He⁺ in a trap and in an electric field of 0.08, m = 1: finding a lower bound with a short, complete proof

An electron moves at distance r from a nucleus of charge 2 fixed at the origin. A harmonic trap of frequency 0.2 is centred on the origin. An electric field of 0.08 is parallel to z. E is the lowest level with angular momentum 1 about the z axis. In atomic units
  H = −∇²/2 + V, with V = −2/r + 2z/25 + r²/50.
A large variational calculation gives a computed E, which guides the searches but is not used in the proofs. The task is to prove a lower bound without a basis set, and to find an upper bound.

The configurations are |z| ≤ r. The lowest state is unique and has no nodes beyond those that its symmetry forces, so it is χ times a function of r and z, where χ = x + iy. As ∇²χ = 0, ∇²(χf) = χΔf, where Δf = ∇²f + 2∇χ·∇f/χ. Then
  |∇r|² = 1, |∇z|² = 1, ∇r·∇z = z/r, Δr = 4/r, Δz = 0.

The local energy of φ = χ exp(−S) is
  W = Hφ/φ = V + ΔS/2 − |∇S|²/2.
For any state ψ of this form, integration by parts gives ⟨ψ|H − W|ψ⟩ = ∫|∇ψ − ψ∇φ/φ|²/2 ≥ 0, so E ≥ inf W (Barta's inequality). Here S must be finite inside the region. It may have cusps, but no kink across a surface, which would add a delta function to W. To be checked by hand, the proof must be short, so allow at most 20 terms in the numerator of W minus a constant, as one fraction in r and z. Limits are for ε → 0⁺. Proved bounds are rounded outwards.

A beam search adds simple terms to S one at a time, within that limit, with constants sized from the variational calculation. At each step it keeps up to three forms of S, judged by their gap to the computed E and the length of the numerator, and in all it tries about 45. The steps below retrace the start of the winning form, and show in hindsight that all but the last fall short of the final bound. Each new term is compared with others that are picked afterwards, from those that do clearly worse, or from the best few of those that are too long for the search.

Start with S = αr + βz, for which
  W = 2(α − 1)/r − α²/2 − β²/2 − αβz/r + 2z/25 + r²/50.
A search over simple configurations finds a few that bound inf W from above.
  At r = 3, z = −3 (along −z), W is W₁ = −α²/2 + αβ − β²/2 + 2α/3 − 109/150.
  At r = 1, z = 1 (along +z), W is W₂ = −α²/2 − αβ − β²/2 + 2α − 19/10.
So inf W ≤ 3W₁/5 + 2W₂/5 = −α²/2 + αβ/5 − β²/2 + 6α/5 − 299/250 = −223/500 − (5α − β − 6)²/50 − 3(4β − 1)²/100. Whatever the coefficients, that is at most −0.446.

Some candidates for a term γf, with all the coefficients optimized (computed):
  f | terms in the numerator | best γ | inf W
  rz | 8 | 0.024 | −0.452
  z²/(5 + r)² | 28 | −0.30 | −0.444
  ln(10 + r²) | 13 | 0.47 | −0.459
Another candidate within the limit, z²/r, does better at this step. But the winning form has f = rz, for which Δf = 6z/r, so that S = αr + βz + γrz and
  W = 2(α − 1)/r + 3γz/r + 2z/25 + r²/50 − (α + γz)²/2 − (β + γr)²/2 − z(α + γz)(β + γr)/r.
A search over simple configurations finds a few that bound inf W from above.
  At r = 2, z = −2 (along −z), W is W₁ = −α²/2 + αβ + 4αγ − β²/2 − 4βγ − 8γ² + α − 3γ − 27/25.
  At r = 2, z = 0 (at 90° to +z), W is W₂ = −α²/2 − β²/2 − 2βγ − 2γ² + α − 23/25.
  At r = 1, z = 1 (along +z), W is W₃ = −α²/2 − αβ − 2αγ − β²/2 − 2βγ − 2γ² + 2α + 3γ − 19/10.
So inf W ≤ W₁/4 + 2W₂/3 + W₃/12 = −α²/2 + αβ/6 + 5αγ/6 − β²/2 − 5βγ/2 − 7γ²/2 + 13α/12 − γ/2 − 25/24 = −839/1920 − (12α − 2β − 10γ − 13)²/288 − (70β + 170γ − 13)²/10080 − (16γ + 1)²/896. Whatever the coefficients, that is at most −0.436.

Some candidates for a term δf, with all the coefficients optimized (computed):
  f | terms in the numerator | best δ | inf W
  z²/r | 12 | −0.0058 | −0.443
  r² | 9 | 0.035 | −0.419
  ln(5 + r − z) | 20 | 0.24 | −0.446
  z²/(5 + r)² | 33 | −0.15 | −0.443
  r²/(5 + r) | 20 | 0.26 | −0.433
  z³/r² | 15 | no gain (meaning under about 1% of what is left to gain)
The winning form has f = r², for which Δf = 10, so that S = αr + βz + γrz + δr².
The winning form has one more term, ln(1 + r − z), which raises inf W to about −0.406 (computed). But no short proof is found beyond this step, so stop here.
This step's optimum has α ≈ 1.00, β ≈ 0.109, γ ≈ 0.0246 and δ ≈ 0.0351. To leave room to round the coefficients, aim for E ≥ −0.42. The best bound proved along the way is E ≥ −0.408, with S = 47r/50 + 3z/20 + 3rz/200 + 9r²/200 + 3 ln(1 + r − z)/40, but its proof is not short enough to check by hand.

Round the coefficients to fractions one at a time, optimizing the rest again. Repeat with larger denominators, and keep the shortest proof found. With S = r + 43z/400 + rz/40 + 7r²/200,
  ∂S/∂r = 1 + 7r/100 + z/40
  ∂S/∂z = 43/400 + r/40
  ΔS = 4/r + 7/20 + 3z/(20r)
Multiply W + 0.42 by D = 320000r, which is positive, one part at a time:
  D(V + 0.42) = −640000 + 134400r + 25600rz + 6400r³
  DΔS/2 = 640000 + 56000r + 24000z
  D|∇S|²/2 = 4r(200 + 14r + 5z)² + 4z(200 + 14r + 5z)(43 + 10r) + r(43 + 10r)²
    = 161849r + 34400z + 23260r² + 18408rz + 860z² + 884r³ + 1120r²z + 300rz²
  N = D(W + 0.42) = 28551r − 10400z − 23260r² + 7192rz − 860z² + 5516r³ − 1120r²z − 300rz²
W is lowest near r = 2.5, z = −2.5, so try simple squares, including some that are small there, along with factors that can't be negative in any configuration, and choose among them by linear programming:
  N = 660(5 − 2r)²(r − z) + 1502(2 − r)²(r + z) + 41r(12 − 5r)² + 2(46 + 9r²)(r + z) + 20(43 + 15r)(r² − z²) + 47r + 8r² + 31r³
In the final forms, every term is a product of squares and of factors that are nonnegative in the allowed ranges, so W ≥ −0.42 everywhere, and E ≥ −0.42.

For an upper bound, try ψ = χP exp(−S), with S = αr and P a polynomial. With the parameters optimized (computed), a constant polynomial gives −0.3761. Add up to three more terms, one at a time, for as long as each closes at least 5% of the gap to the computed E and leaves the working short.
For the first of them, eight candidates are tried. The best, and a few of those that do clearly worse, would give:
  z²: −0.3763
  r³: −0.3800
  r²: −0.3806
  z: −0.3901
Keep z.
The other seven are tried for the next term, and are listed in the same way:
  z²: −0.3901
  r³: −0.3930
  r²: −0.3932
Keep r².
The other six are tried for the next term, and are listed in the same way:
  r: −0.3941
  z²: −0.3938
  rz: −0.3937
Keep r.

Take S = 6r/5 and P = 36 − 8z − 2r² + 11r. By the variational principle E ≤ ⟨WP² + |∇P|²/2⟩/⟨P²⟩, where ⟨X⟩ is the mean of X with weight |χ|² exp(−2S). Here
  W = V + ΔS/2 − |∇S|²/2 = 2/(5r) − 18/25 + 2z/25 + r²/50
  P² = 1296 + 792r − 576z − 23r² − 176rz + 64z² − 44r³ + 32r²z + 4r⁴
  |∇P|²/2 = 185/2 − 88z/r − 44r + 32z + 8r²
Averaged over directions with weight |χ|², z → 0, z² → r²/5 and z³ → 0. The radial integral has the weight r⁴, with r from 0 to ∞. Every integrand is then a polynomial times an exponential, and ∫rⁿ exp(−kr) = n!/kⁿ⁺¹.
With the exact means, ⟨P²⟩ ≈ 2427.0 and ⟨WP² + |∇P|²/2⟩ ≈ −956.34, which proves E ≤ −0.3940.

Together, −0.42 ≤ E ≤ −0.3940, a window of 0.026.